Choosing N-representability conditions beyond P, Q and G: two C–C σ bonds and one C–H σ bond of methylcyclopropane with its C1–C2 bond stretched to 2.55 Å

Methylcyclopropane (C₄H₈, SMILES CC1CC1, with its heavy atoms numbered from the left), with its C1–C2 bond stretched from 1.51 to 2.55 Å. Bond lengths in Å: C2–C4 1.50; C2–H8 1.08. We keep 6 electrons in 6 atom-centred combinations of RHF/6-31G orbitals, and freeze the other 26. They are 1 = sp(C2→H8), 2 = s(H8), 3 = sp(C2→C4), 4 = sp(C4→C2), 5 = sp(C1→C2), 6 = sp(C2→C1).

H = Σ h_pq E_pq + ½ Σ (pq|rs)(E_pq E_rs − δ_qr E_ps), where E_pq = a_p†a_q + b_p†b_q, and a and b annihilate up and down electrons. Our bounds are for this finite model, defined by these rounded integrals, with h_pq = h_qp, (pq|rs) = (qp|rs) = (rs|pq) and all others zero. Repulsion integrals under 6 were replaced by their mean field. All energies are in millihartree.
h11 = −2692, h22 = −2000, h33 = −2630, h44 = −2009, h55 = −1529, h66 = −2482, h12 = −415, h13 = −114, h14 = −57, h15 = −1, h16 = −48, h23 = −51, h24 = −40, h25 = −17, h26 = −10, h34 = −414, h35 = 11, h36 = −50, h45 = −7, h46 = −9, h56 = −55
(11|11) = 824, (11|22) = 501, (11|33) = 642, (11|44) = 350, (11|55) = 235, (11|66) = 584, (22|22) = 816, (22|33) = 374, (22|44) = 250, (22|55) = 183, (22|66) = 350, (33|33) = 779, (33|44) = 465, (33|55) = 237, (33|66) = 578, (44|44) = 762, (44|55) = 180, (44|66) = 334, (55|55) = 600, (55|66) = 297, (66|66) = 645
(12|12) = 13, (13|13) = 66, (16|16) = 58, (23|23) = 6, (26|26) = 8, (34|34) = 12, (36|36) = 55, (56|56) = 8
(11|13) = 14, (11|14) = 22, (11|34) = −9, (11|36) = −33, (11|46) = 15, (11|56) = −22, (22|12) = 19, (22|13) = 14, (22|14) = 13, (22|23) = −22, (22|25) = −7, (22|26) = −37, (22|36) = −25, (22|46) = 6, (22|56) = −6, (33|12) = −18, (33|13) = 32, (33|14) = 6, (33|16) = −25, (33|23) = 22, (33|26) = 17, (33|34) = 13, (33|36) = 19, (33|56) = −20, (44|13) = 23, (44|14) = −24, (44|16) = −28, (44|23) = 15, (44|24) = −8, (44|26) = 7, (44|34) = 9, (44|36) = 7, (44|45) = −8, (44|46) = −25, (44|56) = −7, (55|13) = −10, (55|16) = 16, (55|26) = 11, (55|36) = 11, (55|46) = 7, (55|56) = −8, (66|12) = −15, (66|13) = −20, (66|14) = 15, (66|16) = 26, (66|23) = 17, (66|26) = 21, (66|36) = 23, (66|46) = 14, (66|56) = −10
(13|16) = −18, (13|26) = −6, (13|34) = 8, (13|36) = −6, (14|16) = 7, (15|16) = −6, (16|46) = 7, (23|36) = 7, (26|36) = 8

How cheaply can we bound the energy E of the lowest singlet to within 0.2? The variational 2-RDM (two-electron reduced density matrix) lower bound, or bootstrap, is a semidefinite program. Its unknowns are the one- and two-body moments (expectation values), and it minimizes ⟨H⟩ under conditions that the true state meets. The moments that it finds, the minimizer, need not be those of any state. They can be taken real, and averaged over spin rotations. We start with the sum rules ⟨N⟩ = 6, ⟨E_pq N⟩ = 6⟨E_pq⟩ and ⟨S²⟩ = 0, and with ⟨O†O⟩ ≥ 0 for every O that removes two electrons (the P condition), adds two (Q) or moves one (G). At each step we try further conditions, going on to larger ones, up to a limit, if none gains much. We shortlist them by their results, and from that list keep the cheapest that meets the target, or else the cheapest that gains at least half as much as the best.

For orbital 1, say, α1 = a1†a1, β1 = b1†b1, α1′ = 1 − α1, n1 = E11, q1 = n1 − 1, and S1 is its spin. A configuration lists the number of electrons in each orbital. The upper bound comes from a trial state, here the lowest singlet eigenvector, at −9407.656. Its main configurations, with their weights rounded down, are 111111 26.5%, 201111 12.1%, 110211 9.1%, 112011 9.0%, 021111 6.9%, 200211 4.8%. Numbers are computed in floating point unless they are called proved. Proved bounds are rounded outwards. Unproved energies and gains can be off by 1 in their last digit, as we round them so that they add up. Working uses the printed numbers, an expectation value given without working uses the unrounded moments, and a 0 may be a small number rounded.

Step 1. P, Q and G give −9413.473, which leaves a gap of 5.817. We show a few of the moments, rounded, in units of 10⁻⁴. We mostly pick ones that differ a lot from the trial state's, or that a test below depends on.
moment | meaning | trial state | minimizer
S1·S5 | spin correlation of sp(C2→H8) and sp(C1→C2) | −156 | −246
S1·S6 | spin correlation of sp(C2→H8) and sp(C2→C1) | 143 | 240
S2·S5 | spin correlation of s(H8) and sp(C1→C2) | 120 | 210
S3·S4 | spin correlation of sp(C2→C4) and sp(C4→C2) | −4385 | −4457
S3·S6 | spin correlation of sp(C2→C4) and sp(C2→C1) | 184 | 278
E31 | an electron from sp(C2→H8) to sp(C2→C4) | 115 | 150
E63 | an electron from sp(C2→C4) to sp(C2→C1) | 623 | 644
Against the trial state, the minimizer changes the terms of H that move no electrons by −8.37. Among the others, it saves most on moving an electron from sp(C2→C4) to sp(C2→C1) (−1.07), then an electron from sp(C2→H8) to sp(C2→C4) (−0.78), then an electron from sp(C2→H8) to sp(C2→C1) (−0.55).

Erdahl's T1 condition is ⟨O†O + OO†⟩ ≥ 0 for any sum O of products of three annihilators. The three-body terms cancel. T2 is like T1, but for products of a creator followed by two annihilators. The negative eigenvalues of the whole T1 matrix, over spin orbitals, add up to −1687 in those units, with most weight on products of the orbitals 126 (5%), 346 (5%), 156 (5%) and 356 (5%). Those of T2 add up to −8120, led by 6†56 (2%), 5†56 (2%), 6†34 (2%) and 6†12 (2%).

To find the numbered tests, we scan thousands of simple inequalities at the minimizer, and pick a few that it breaks, favouring short ones with a large estimated gain. For contrast, we sometimes add one that it meets.

(1) This tests the amplitude for moving two electrons from sp(C1→C2) to sp(C4→C2) and sp(C2→C1) with the T1 operators u = a3a4b6, v = a3b4a6 and w = a3a5b5, writing (u,v) for ⟨u†v + vu†⟩.
(u,u) = ⟨α3α4β6 + α3′α4′β6′⟩ = ⟨1 − α3 − α4 − β6 + α3α4 + α3β6 + α4β6⟩ = 10000 − 4982 − 5019 − 4970 + 15 + 2322 + 2638 = 4
(v,v) = ⟨α3β4α6 + α3′β4′α6′⟩ = ⟨1 − α3 − β4 − α6 + α3β4 + α3α6 + β4α6⟩ = 10000 − 4982 − 5019 − 4970 + 2986 + 2507 + 2638 = 3160
(w,w) = ⟨α3α5β5 + α3′α5′β5′⟩ = ⟨1 − α3 − α5 − β5 + α3α5 + α3β5 + α5β5⟩ = 10000 − 4982 − 5012 − 5012 + 2456 + 2643 + 1099 = 1192
(u,v) = ⟨−a4†b6†b4a6⟩ = −188
(u,w) = ⟨a4†b6†b5a5⟩ = −66
(v,w) = ⟨−a6†b4†b5a5⟩ = 66
For O = 17u + v + w, (O,O) = 289(4) + 3160 + 1192 + 34(−188) + 34(−66) + 2(66) = −2996, which is impossible. The trial state gives 1845. Mixing in 2996/4841 ≈ 62% of the trial state would repair it, so alone it can close at most that much of the gap.

(2) This tests the amplitude for moving an electron from sp(C4→C2) to sp(C2→C1) with the T2 operators u = b3†a3a4, v = b3†a3a6 and w = b6†a4a6.
(u,u) = ⟨α3β3′α4 + α3′β3α4′⟩ = ⟨β3 − α3β3 + α3α4 − β3α4⟩ = 4982 − 2006 + 15 − 2986 = 5
(v,v) = ⟨α3β3′α6 + α3′β3α6′⟩ = ⟨β3 − α3β3 + α3α6 − β3α6⟩ = 4982 − 2006 + 2507 − 2322 = 3161
(w,w) = ⟨α4α6β6′ + α4′α6′β6⟩ = ⟨β6 + α4α6 − α4β6 − α6β6⟩ = 4970 + 2450 − 2638 − 1098 = 3684
(u,v) = ⟨a6†a4α3 − a6†a4β3⟩ = −176 − (−48) = −128
(u,w) = ⟨a3†b6†b3a6⟩ = −186
(v,w) = ⟨−a3†b6†b3a4⟩ = −128
For O = 20u + v + w, (O,O) = 400(5) + 3161 + 3684 + 40(−128) + 40(−186) + 2(−128) = −3971, which is impossible. The trial state gives 3471.

Braces limit O to some orbitals. Three sets in braces give the orbitals for each of O's three factors. Doublet or quartet limits O to that spin. We can ask that a few orbitals have a positive reduced density matrix, with only the electron numbers and spins that the other orbitals can complete. Its higher moments are new unknowns, shared with any other condition on those orbitals.
A condition's cost is its number of Lagrange multipliers: one for an equation or inequality, and r(r + 1)/2 for each spin block with r rows, which makes 2034 for P, Q and G. Its least eigenvalue is that of its matrix at the current minimizer, in the moments' units, with a row for each distinct product of operators. Its gain is the rise in the bound when we add it and solve again. A density matrix has a row for each allowed state. Higher moments are chosen to make the least eigenvalue as large as possible, even where kept conditions share them.
To search for good orbitals for a type of condition, we estimate the gains of many choices, solve with up to three of the most promising, and list the best. Other candidates may just take the orbitals of a numbered test. In all we solve with 15 conditions, and list 7.
condition | cost | least eigenvalue | gain
(1) alone | 1 | – | 0.227
T1 on {3}{4,5}{5,6} | 34 | −22 | 0.413
density matrix of {3,4,6} | 105 | −2.6 | 0.714
quartet T2 on {2,3,6}†{3,5,6}{4,5,6} | 171 | −35 | 1.036
T1 on {1,2,3,6} | 220 | −33 | 1.189
T1 on {1,5}{2,5}{2,3,5,6} | 238 | −38 | 1.336
T2 on {2,4,5,6}†{3}{3,4,6} | 246 | −28 | 0.561
We keep the density matrix of {3,4,6}, and the gap falls to 5.103.

Step 2.
moment | meaning | trial state | minimizer
S1·S2 | spin correlation of sp(C2→H8) and s(H8) | −4308 | −4361
S1·S5 | spin correlation of sp(C2→H8) and sp(C1→C2) | −156 | −255
S1·S6 | spin correlation of sp(C2→H8) and sp(C2→C1) | 143 | 250
S2·S5 | spin correlation of s(H8) and sp(C1→C2) | 120 | 216
E63 | an electron from sp(C2→C4) to sp(C2→C1) | 623 | 671

The negative eigenvalues of T1 add up to −1513, led by 126 (6%), 156 (5%), 123 (5%) and 456 (5%). Those of T2 add up to −7081, led by 6†12 (2%), 1†56 (2%), 5†12 (2%) and 6†56 (2%).

(3) This tests the amplitude for moving an electron from s(H8) to sp(C2→C1) with the T2 operators u = b1†a1a2, v = b5†a5a6 and w = b5†a2a5.
(u,u) = ⟨α1β1′α2 + α1′β1α2′⟩ = ⟨β1 − α1β1 + α1α2 − β1α2⟩ = 5603 − 2692 + 23 − 2931 = 3
(v,v) = ⟨α5β5′α6 + α5′β5α6′⟩ = ⟨β5 − α5β5 + α5α6 − β5α6⟩ = 5013 − 1107 + 19 − 3875 = 50
(w,w) = ⟨α2α5β5′ + α2′α5′β5⟩ = ⟨β5 + α2α5 − α2β5 − α5β5⟩ = 5013 + 2232 − 2089 − 1107 = 4049
(u,v) = 0
(u,w) = ⟨a1†b5†b1a5⟩ = 170
(v,w) = ⟨−a6†a2α5 + a6†a2β5⟩ = −57 + (−187) = −244
For O = 18u − 5v − w, (O,O) = 324(3) + 25(50) + 4049 − 180(0) − 36(170) + 10(−244) = −2289, which is impossible. The trial state gives 3227.

(4) This tests the amplitude for moving two electrons from sp(C2→C4) to s(H8) and sp(C2→C1) with the T1 operators u = a1a2b6, v = a1a3b3 and w = b1a2a6.
(u,u) = ⟨α1α2β6 + α1′α2′β6′⟩ = ⟨1 − α1 − α2 − β6 + α1α2 + α1β6 + α2β6⟩ = 2
(v,v) = ⟨α1α3β3 + α1′α3′β3′⟩ = ⟨1 − α1 − α3 − β3 + α1α3 + α1β3 + α3β3⟩ = 1924
(w,w) = ⟨β1α2α6 + β1′α2′α6′⟩ = ⟨1 − β1 − α2 − α6 + β1α2 + β1α6 + α2α6⟩ = 2746
(u,v) = ⟨a2†b6†b3a3⟩ = −72
(u,w) = ⟨−a1†b6†b1a6⟩ = 167
(v,w) = 0
For O = 20u + v − w, (O,O) = 400(2) + 1924 + 2746 + 40(−72) − 40(167) − 2(0) = −4090, which is impossible. The trial state gives 4992.

T2′ extends T2 by letting each of its two squares add its own single annihilators, on any of the same orbitals, to O.
We solve with 17 conditions, and list 8.
condition | cost | least eigenvalue | gain
density matrix of {1,2} | 15 | −0.04 | 0.000
T2′ on {1,2} | 81 | −0.16 | 0.000
T2 on {1,5}†{1,5}{2,6} | 172 | −8.0 | 0.156
T1 on {1,2,3,6} | 220 | −34 | 1.290
quartet T2 on {1,3,6}†{1,2}{2,3,4,6} | 231 | −19 | 0.787
T2′ on {2,3,6}†{1}{2,6} | 231 | −21 | 0.401
T1 on {1,5}{2,5}{2,3,5,6} | 238 | −34 | 1.199
T1 on {1,6}{2,4}{1,2,3} | 246 | −31 | 1.253
We keep T1 on {1,2,3,6}, and the gap falls to 3.813.

Step 3.
moment | meaning | trial state | minimizer
S1·S6 | spin correlation of sp(C2→H8) and sp(C2→C1) | 143 | 210
S2·S5 | spin correlation of s(H8) and sp(C1→C2) | 120 | 184
S2·S6 | spin correlation of s(H8) and sp(C2→C1) | −155 | −226
E31 | an electron from sp(C2→H8) to sp(C2→C4) | 115 | 149
E63 | an electron from sp(C2→C4) to sp(C2→C1) | 623 | 653

The negative eigenvalues of T1 add up to −970, led by 124 (6%), 134 (5%), 234 (5%) and 123 (5%). Those of T2 add up to −4159, led by 6†12 (2%), 1†56 (2%), 5†56 (2%) and 6†56 (2%).

We solve with 31 conditions, and list 11.
condition | cost | least eigenvalue | gain
T1 on {1,5,6} | 37 | −9.7 | 0.038
density matrix of {1,2,6} | 105 | −0.56 | 0.125
T2 on {1,5,6}†{4}{3,5,6} | 216 | −6.2 | 0.046
T1 on {1,2,3,4} | 220 | −16 | 0.249
T1 on {1,6}{2,4}{1,2,3} | 246 | −15 | 0.390
quartet T2 on {1,2,4,5,6}†{1,5,6}{2,5,6} | 465 | −19 | 0.440
T2′ on {1,2,6} | 606 | −5.2 | 0.053
T1 on {1,2,3,4,6} | 875 | −22 | 1.300
quartet T2 on {1,3,4,5,6}†{2,4,5,6}{3,4,5,6} | 1275 | −25 | 1.044
T1 on {1,3,6}{2,4,5}{2,3,4,6} | 1347 | −31 | 1.841
T2′ on {1,2,6}†{1,3,4}{2,3,4} | 1549 | −19 | 0.295
We keep T1 on {1,2,3,4,6}, and the gap falls to 2.513.

Step 4.
moment | meaning | trial state | minimizer
S1·S6 | spin correlation of sp(C2→H8) and sp(C2→C1) | 143 | 181
S2·S5 | spin correlation of s(H8) and sp(C1→C2) | 120 | 153
S2·S6 | spin correlation of s(H8) and sp(C2→C1) | −155 | −190
E31 | an electron from sp(C2→H8) to sp(C2→C4) | 115 | 149
E63 | an electron from sp(C2→C4) to sp(C2→C1) | 623 | 639
Against the trial state, the minimizer changes the terms of H that move no electrons by −2.88. Among the others, it saves most on moving an electron from sp(C2→H8) to sp(C2→C4) (−0.58), then an electron from sp(C2→C4) to sp(C2→C1) (−0.43), then a pair from sp(C2→H8) to sp(C2→C1) (−0.35).

The negative eigenvalues of T1 add up to −528, led by 125 (6%), 356 (6%), 345 (5%) and 456 (5%). Those of T2 add up to −2644, led by 5†56 (3%), 6†56 (3%), 5†46 (3%) and 6†35 (3%).

We solve with 14 conditions, and list 6.
condition | cost | least eigenvalue | gain
T1 on {1,2,5,6} | 220 | −17 | 0.161
T2 on {1,2,3,4,5}†{5}{3,5,6} | 380 | −12 | 0.052
quartet T2 on {1,2,3,5,6}†{1,5,6}{2,5,6} | 465 | −18 | 0.214
density matrix of {1,3,5,6} | 860 | −0.58 | 0.948
T2′ on {1,2,3,4,6}†{4,5}{5,6} | 1248 | −13 | 0.090
T1 on {1,3,6}{2,4,5}{2,3,4,6} | 1347 | −22 | 0.788
We keep the density matrix of {1,3,5,6}, and the gap falls to 1.565.

Step 5. The unit is now 10⁻⁵.
moment | meaning | trial state | minimizer
S1·S2 | spin correlation of sp(C2→H8) and s(H8) | −43076 | −43213
S3·S5 | spin correlation of sp(C2→C4) and sp(C1→C2) | −2044 | −2175
S4·S6 | spin correlation of sp(C4→C2) and sp(C2→C1) | −2019 | −2152
E63 | an electron from sp(C2→C4) to sp(C2→C1) | 6233 | 6363
E21E52 | electrons from sp(C2→H8) to s(H8) and from s(H8) to sp(C1→C2) | −6115 | −5694

The negative eigenvalues of T1 add up to −5254, led by 345 (7%), 126 (6%), 125 (6%) and 256 (5%). Those of T2 add up to −23460, led by 5†26 (3%), 5†46 (3%), 6†35 (3%) and 6†15 (3%).

(5) X = α1 + α2 + α5 − 1 takes integer values, so X(X − 1) ≥ 0.
⟨½X(X − 1)⟩ = ⟨1 − α1 − α2 − α5 + α1α2 + α1α5 + α2α5⟩ = 100000 − 56041 − 44127 − 50106 + 271 + 27961 + 22059 = 17, so it holds. The trial state gives 34.

(6) This tests the amplitude for moving an electron from sp(C2→H8) to sp(C1→C2) with the T1 operators u = a1a2a6 and v = a2a5a6.
(u,u) = ⟨α1α2α6 + α1′α2′α6′⟩ = ⟨1 − α1 − α2 − α6 + α1α2 + α1α6 + α2α6⟩ = 18
(v,v) = ⟨α2α5α6 + α2′α5′α6′⟩ = ⟨1 − α2 − α5 − α6 + α2α5 + α2α6 + α5α6⟩ = 189
(u,v) = ⟨a5†a1 − a5†a1α2 − a5†a1α6⟩ = 94
For O = 3u − v, (O,O) = 9(18) + 189 − 6(94) = −213, which is impossible. The trial state gives 379.

We solve with 22 conditions, and list 12.
condition | cost | least eigenvalue | gain
(5) alone | 1 | – | 0.000
T1 on {2}{6}{1,5} | 13 | −24 | 0.010
T2 on {3,5,6}†{3,6}{4,5} | 378 | −96 | 0.015
T2′ on {3,4,5} | 606 | −4.6 | 0.000
density matrix of {1,2,5,6} | 860 | −7.0 | 0.232
density matrix of {1,3,4,6} | 860 | −1.4 | 0.479
T1 on {1,2,3,5,6} | 875 | −203 | 0.168
T1 on {3,6}{1,2,3,5,6}{2,3,4,5,6} | 1217 | −256 | 0.251
quartet T2 on {1,2,3,5,6}†{1,4,5,6}{2,4,5,6} | 1275 | −227 | 0.174
T1 on {1,3,6}{2,4,5}{2,3,4,6} | 1347 | −244 | 0.285
all of T1 | 2695 | −343 | 0.770
T2 on {1,2,4,5,6}†{3,6}{1,3,4,5,6} | 3870 | −175 | 0.107
We keep the density matrix of {1,3,4,6}, and the gap falls to 1.086.

Step 6. The unit is now 10⁻⁴.
moment | meaning | trial state | minimizer
S2·S5 | spin correlation of s(H8) and sp(C1→C2) | 120 | 139
S2·S6 | spin correlation of s(H8) and sp(C2→C1) | −155 | −175
E52 | an electron from s(H8) to sp(C1→C2) | −424 | −382
E61² | a pair from sp(C2→H8) to sp(C2→C1) | −38 | −75
E21E52 | electrons from sp(C2→H8) to s(H8) and from s(H8) to sp(C1→C2) | −612 | −577

The negative eigenvalues of T1 add up to −468, led by 345 (7%), 126 (6%), 125 (6%) and 346 (5%). Those of T2 add up to −2059, led by 6†35 (4%), 5†46 (3%), 5†56 (3%) and 5†26 (3%).

(7) This tests the amplitude for moving an electron from sp(C4→C2) to sp(C2→C1) with the T1 operators u = a1a2a6, v = a2a5a6 and w = a2a4a5.
(u,u) = ⟨α1α2α6 + α1′α2′α6′⟩ = ⟨1 − α1 − α2 − α6 + α1α2 + α1α6 + α2α6⟩ = 1
(v,v) = ⟨α2α5α6 + α2′α5′α6′⟩ = ⟨1 − α2 − α5 − α6 + α2α5 + α2α6 + α5α6⟩ = 19
(w,w) = ⟨α2α4α5 + α2′α4′α5′⟩ = ⟨1 − α2 − α4 − α5 + α2α4 + α2α5 + α4α5⟩ = 2484
(u,v) = ⟨a5†a1 − a5†a1α2 − a5†a1α6⟩ = 8
(u,w) = ⟨−a1†a6†a5a4⟩ = −2
(v,w) = ⟨a6†a4 − a6†a4α2 − a6†a4α5⟩ = −161
For O = 20u − 13v − w, (O,O) = 400(1) + 169(19) + 2484 − 520(8) − 40(−2) + 26(−161) = −2171, which is impossible. The trial state gives 2657. So alone it can close at most 2171/4828 ≈ 45% of the gap.

We solve with 8 conditions, and list 5.
condition | cost | least eigenvalue | gain
(7) alone | 1 | – | 0.009
density matrix of {1,2,3,6} | 860 | −0.15 | 0.465
all of T1 | 2695 | −33 | 0.554
T2 on {1,2,5,6}†{2,5,6}{1,3,5,6} | 3906 | −15 | 0.077
quartet T2 | 4095 | −29 | 0.564
We keep the density matrix of {1,2,3,6}, and the gap falls to 0.621.

Step 7.
moment | meaning | trial state | minimizer
S3·S5 | spin correlation of sp(C2→C4) and sp(C1→C2) | −204 | −212
S4·S6 | spin correlation of sp(C4→C2) and sp(C2→C1) | −202 | −210
E42 | an electron from s(H8) to sp(C4→C2) | −73 | −45
E51q4 | an electron from sp(C2→H8) to sp(C1→C2), times excess electrons in sp(C4→C2) | −14 | 8
E41E54 | electrons from sp(C2→H8) to sp(C4→C2) and from sp(C4→C2) to sp(C1→C2) | −115 | −142
Against the trial state, the minimizer changes the terms of H that move no electrons by −0.64. Among the others, it saves most on moving an electron from s(H8) to sp(C4→C2) (−0.24), then an electron from s(H8) to sp(C1→C2) (−0.21), then a pair from sp(C2→H8) to sp(C2→C1) (−0.11).

The negative eigenvalues of T2 add up to −1650, led by 5†46 (4%), 6†35 (4%), 5†26 (3%) and 6†56 (3%).

(8) This tests the amplitude for moving an electron from sp(C2→H8) to sp(C1→C2) with the T1 operators u = a3a4a5, v = a1a3a4 and w = a2a4a6.
(u,u) = ⟨α3α4α5 + α3′α4′α5′⟩ = ⟨1 − α3 − α4 − α5 + α3α4 + α3α5 + α4α5⟩ = 3
(v,v) = ⟨α1α3α4 + α1′α3′α4′⟩ = ⟨1 − α1 − α3 − α4 + α1α3 + α1α4 + α3α4⟩ = 17
(w,w) = ⟨α2α4α6 + α2′α4′α6′⟩ = ⟨1 − α2 − α4 − α6 + α2α4 + α2α6 + α4α6⟩ = 2445
(u,v) = ⟨−a5†a1 + a5†a1α3 + a5†a1α4⟩ = 11
(u,w) = ⟨a2†a6†a5a3⟩ = −22
(v,w) = ⟨−a2†a6†a3a1⟩ = −161
For O = 20u − 16v − w, (O,O) = 400(3) + 256(17) + 2445 − 640(11) − 40(−22) + 32(−161) = −3315, which is impossible. The trial state gives 2802.

We solve with 7 conditions, and list 5.
condition | cost | least eigenvalue | gain
(8) with any coefficients | 6 | −4.6 | 0.017
density matrix of {1,2,5,6} | 860 | −0.35 | 0.136
T2′ on {1,5,6}†{4,5}{3,4,6} | 1066 | −7.8 | 0.015
quartet T2 on {1,2,4,5,6}†{1,3,4,5,6}{2,3,4,5,6} | 2850 | −25 | 0.275
quartet T2 | 4095 | −28 | 0.348
We keep quartet T2 on {1,2,4,5,6}†{1,3,4,5,6}{2,3,4,5,6}, and the gap falls to 0.346.

Step 8.
moment | meaning | trial state | minimizer
S3·S5 | spin correlation of sp(C2→C4) and sp(C1→C2) | −204 | −216
S4·S5 | spin correlation of sp(C4→C2) and sp(C1→C2) | 165 | 175
S4·S6 | spin correlation of sp(C4→C2) and sp(C2→C1) | −202 | −214
E42 | an electron from s(H8) to sp(C4→C2) | −73 | −57
E52 | an electron from s(H8) to sp(C1→C2) | −424 | −408

The negative eigenvalues of T1 add up to −48, led by 123 (9%), 126 (8%), 456 (7%) and 124 (7%). Those of T2 add up to −203, led by 3†56 (3%), 5†56 (3%), 5†26 (3%) and 2†34 (3%).

A triangle inequality says that the probabilities of an occupation pattern on three spin orbitals and of its opposite have a nonnegative sum.
We solve with 9 conditions, and list 7.
condition | cost | least eigenvalue | gain
all triangle inequalities | 440 | 3.3 | 0.000
all of T1 | 2695 | −3.8 | 0.101
quartet T2 on {1,2,3,5,6}†{1,3,4,5,6}{2,3,4,5,6} | 2850 | −1.3 | 0.041
quartet T2 on {2,3,4,5,6}†{1,3,4,5,6}{2,3,4,5,6} | 2850 | −3.3 | 0.032
T2′ on {1,2,3,4} | 2928 | 0.95 | 0.000
T2 on {2,3,4,5,6}†{3,4,5,6}{2,3,4,5,6} | 8535 | −1.5 | 0.003
all of T2′ | 30201 | −19 | 0.327
We keep all of T2′, and the gap falls to 0.019.

These eight additions cost 36831, and meet the target. Leaving out each addition in turn would lose 0.000, 0.000, 0.000, 0.045, 0.032, 0.033, 0.000 and 0.327. So quartet T2 on {1,2,4,5,6}†{1,3,4,5,6}{2,3,4,5,6}, the costliest that the target can spare, could now be dropped, which would save 2850 and leave a gap of 0.019. For comparison, P, Q and G would leave 1.074 with all of T1 at a cost of 2695, or 0.096 with all of T2′ at a cost of 30201.

For the conditions that we kept, the Lagrange multipliers write H as a constant plus terms with nonnegative expectation values (a sum-of-squares certificate, too long to print). Rounding them and the trial state, checking in exact arithmetic and rounding the result outwards proves −9407.676 ≤ E ≤ −9407.656.
Evaluating the certificate in the trial state shows where the remaining gap is, rounded so as to add up: 0.001 in the density matrix of {1,3,5,6}, 0.002 in the density matrix of {1,3,4,6}, 0.002 in the density matrix of {1,2,3,6} and 0.014 in all of T2′. The other conditions have under 0.001 each.